Choosing moments to bound the energy of a 12-site piece of the triangular lattice in the attractive Hubbard model

The sites, with one orbital each, lie on a triangular grid:

 1   2   3   4
   5   6   7   8   9
        10      11
          12

The 19 nearest-neighbour bonds are 1–2–3–4, 5–6–7–8–9, 1–5, 2–5, 2–6, 3–6, 3–7, 4–7, 4–8, 6–10, 7–10, 8–11, 9–11 and 10–12. The Hamiltonian is H = −t Σ hᵢⱼ + U Σ nᵢ↑nᵢ↓, where hᵢⱼ = Σσ (c†ᵢσ cⱼσ + h.c.) hops along a bond. Here t = 1 and U = −2, so energies are in units of t.

E₀ is the lowest energy of this finite lattice model with 10 electrons. Which of 10 families of constraints raise a lower bound on it most cheaply?

Bounds are rounded outwards (lower ones down, upper ones up). Unless stated otherwise, gaps and percentages come from the printed numbers.

The one-electron levels are −3.7462, −2.4351, −1.6404, −1.0656, −0.1153, 0.2314, 0.8482, 1, 1.2984, 1.5357, 1.9471 and 2.1420, so 10 free electrons close a shell below a gap of 0.3467, at a total of −18.01. With the interaction, the best determinant found gives E₀ ≤ −22.400, and a Lanczos vector of spin 0 over 627,264 determinants gives E₀ ≤ −23.047. Their difference, 0.647, serves as the correlation energy.

A ground state makes the matrix ⟨A†B⟩ positive semidefinite for A, B in any list of operators, and has ⟨A†(Σnᵢ − 10)⟩ = 0, so the least ⟨H⟩ under these conditions is a lower bound. The first list has 1, cᵢσ, nᵢ, nᵢ↑nᵢ↓, cᵢ↑cᵢ↓, the spins Sᵢ and their adjoints. Averaging over spin rotations and the symmetry (9↔11) leaves 413 unknown moments, and the bound is −28.006, which up to rounding is the free value plus U for five pairs. No state has the optimal moments found. They make site 10 empty, single and double with probabilities p₀ = 0.500, p₁ = 0.000 and p₂ = 0.500, for which Cauchy–Schwarz limits √(⟨h₆,₁₀⟩² + ⟨h₇,₁₀⟩² + ⟨h₁₀,₁₂⟩²) to √(8p₁)(√p₀ + √p₂) = 0.00, yet they have √(0.848² + 0.743² + 1.571²) = 1.93.

At site 4 the equations of motion are
  [c₄↑, H] = −c₃↑ − c₇↑ − c₈↑ − 2n₄↓c₄↑,
  [n₄↓c₄↑, H] = −2n₄↓c₄↑ − (n₄↓c₃↑ − S⁻₄c₃↓ + c†₃↓c₄↑c₄↓) − (n₄↓c₇↑ − S⁻₄c₇↓ + c†₇↓c₄↑c₄↓) − (n₄↓c₈↑ − S⁻₄c₈↓ + c†₈↓c₄↑c₄↓).
They suggest some of these 10 candidates, each taken together with adjoints, spin-rotated images and i ↔ j:
- Hubbard operators: nᵢ↓cᵢ↑ on the 12 sites
- hops: Σσ c†ᵢσ cⱼσ on the 19 bonds
- singlet pairs: cᵢ↑cⱼ↓ − cᵢ↓cⱼ↑ on the 19 bonds
- charge-dressed electrons: nᵢcⱼ↑ on the 19 bonds
- pair-dressed holes: c†ⱼ↓cᵢ↑cᵢ↓ on the 19 bonds
- spin-3/2 operators: S⁺ᵢcⱼ↓ on the 19 bonds
- exchange operators: Sᵢ·Sⱼ on the 19 bonds
- distant pair dressings: c†ₖ↓cᵢ↑cᵢ↓ on the 20 pairs i, k two bonds apart
- distant hops: c†ᵢσ cₖσ′ on the 20 pairs i, k two bonds apart
- three-site density matrices: ρ ⪰ 0 on the 34 connected triples

Each round tries every candidate left. The table gives the share of the remaining gap that it closes, and in brackets the moments that it adds. Of those that close at least 2% and a third of the round's largest share, the best per added moment is kept. A row ends when its family is kept, and too large means over 3500 moments. We stop after three rounds. Figures for sets whose bounds aren't printed use unrounded values.

candidate | round 1 | round 2 | round 3
Hubbard operators | 88% (167)
hops | 49% (655) | 0% (620) | 0.2% (526)
singlet pairs | 0% (353) | 0% (318) | 0% (318)
charge-dressed electrons | 0% (881) | 31% (1101)
pair-dressed holes | 0% (844) | 15% (1127) | too large
spin-3/2 operators | 0% (714) | 0% (678) | 0% (631)
exchange operators | 0% (459) | 0% (459) | 0% (459)
distant pair dressings | 0% (894) | 13% (1186) | too large
distant hops | 4% (1075) | 0% (1039) | 0.1% (916)
three-site density matrices | 65% (2257) | 12% (2150) | 12% (1787)

round | added | moments | largest block | seconds for the kept set | E₀ ≥ | gap/correlation energy
1 | Hubbard operators | 580 | 22 | 0.2 | −23.631 | 90%
2 | charge-dressed electrons | 1681 | 57 | 2.4 | −23.451 | 62%
3 | three-site density matrices | 3468 | 57 | 22 | −23.403 | 55%

The charge-dressed electrons work together with the Hubbard operators: they raise the bound by under 0.001 in round 1, but by 0.180 in round 2. Once the Hubbard operators are in, the gain from three-site density matrices falls from 3.231 to 0.069. Leaving one family out of the final set multiplies its gap by 3.5 (Hubbard operators), 1.45 (charge-dressed electrons) and 1.13 (three-site density matrices).

Here are some uncertified moments of the optima found, beside the symmetry-averaged trial state's. Spin correlations are left out where the energy needn't fix them yet.

moment | round 1 | round 2 | round 3 | trial state
⟨n₁⟩ | 0.917 | 0.938 | 0.952 | 1.107
⟨n₂⟩ | 0.707 | 0.688 | 0.679 | 0.632
⟨n₃⟩ | 0.795 | 0.809 | 0.804 | 0.642
⟨n₄⟩ | 0.938 | 0.952 | 0.967 | 1.088
⟨n₅⟩ | 0.691 | 0.664 | 0.641 | 0.583
⟨n₁↑n₁↓⟩ | 0.338 | 0.338 | 0.340 | 0.388
⟨n₂↑n₂↓⟩ | 0.193 | 0.172 | 0.163 | 0.136
⟨n₃↑n₃↓⟩ | 0.261 | 0.264 | 0.258 | 0.149
⟨n₄↑n₄↓⟩ | 0.327 | 0.323 | 0.330 | 0.357
⟨n₅↑n₅↓⟩ | 0.200 | 0.179 | 0.162 | 0.128
⟨h₁₂⟩ | 0.928 | 0.931 | 0.928 | 0.939
⟨h₁₅⟩ | 1.165 | 1.167 | 1.162 | 1.184
⟨h₂₃⟩ | 0.705 | 0.714 | 0.697 | 0.555
⟨h₂₅⟩ | 1.016 | 1.016 | 1.035 | 1.072
⟨h₂₆⟩ | 0.761 | 0.772 | 0.777 | 0.829
⟨S₁·S₂⟩ | – | – | −0.083 | −0.073
⟨S₁·S₅⟩ | – | – | −0.107 | −0.104
⟨S₂·S₃⟩ | – | – | −0.064 | −0.029
⟨S₂·S₅⟩ | – | – | −0.080 | −0.090

The mean occupations per one-electron orbital, each rounded on its own, are:

level | round 1 | round 2 | round 3 | trial state
−3.7462 | 1.991 | 1.987 | 1.986 | 1.979
−2.4351 | 1.978 | 1.967 | 1.964 | 1.962
−1.6404 | 1.954 | 1.934 | 1.939 | 1.942
−1.0656 | 1.911 | 1.899 | 1.910 | 1.915
−0.1153 | 1.260 | 1.375 | 1.396 | 1.766
0.2314 | 0.545 | 0.576 | 0.555 | 0.184
0.8482 | 0.134 | 0.100 | 0.083 | 0.084
1.0000 | 0.089 | 0.070 | 0.062 | 0.048
1.2984 | 0.061 | 0.028 | 0.029 | 0.029
1.5357 | 0.049 | 0.038 | 0.040 | 0.044
1.9471 | 0.016 | 0.014 | 0.020 | 0.028
2.1420 | 0.012 | 0.013 | 0.015 | 0.021

With the multipliers checked in interval arithmetic, the families kept give −23.403 ≤ E₀ ≤ −23.047. For other values of U, here is the bracket with the first list and Hubbard operators, and the share of it that one more family closes. Families that would need 1800 moments or more in the original model are left out.

U | −8 | 1 | 2 | 4 | 8 | 16
E₀ ≤ | −45.640 | −16.052 | −14.460 | −12.178 | −9.768 | −7.953
E₀ ≥ | −47.149 | −16.310 | −15.100 | −13.394 | −11.459 | −9.795
hops | 0% | 0% | 0% | 0% | 0.4% | 1%
singlet pairs | 0% | 0% | 0% | 0% | 0.4% | 1%
charge-dressed electrons | 37% | 24% | 19% | 17% | 17% | 19%
pair-dressed holes | 14% | 14% | 9% | 6% | 6% | 5%
spin-3/2 operators | 0% | 0% | 0% | 0% | 0% | 0%
exchange operators | 0% | 0% | 0% | 0% | 0% | 0%
distant pair dressings | 7% | 13% | 10% | 8% | 7% | 6%
distant hops | 0% | 0% | 0% | 0% | 0% | 0%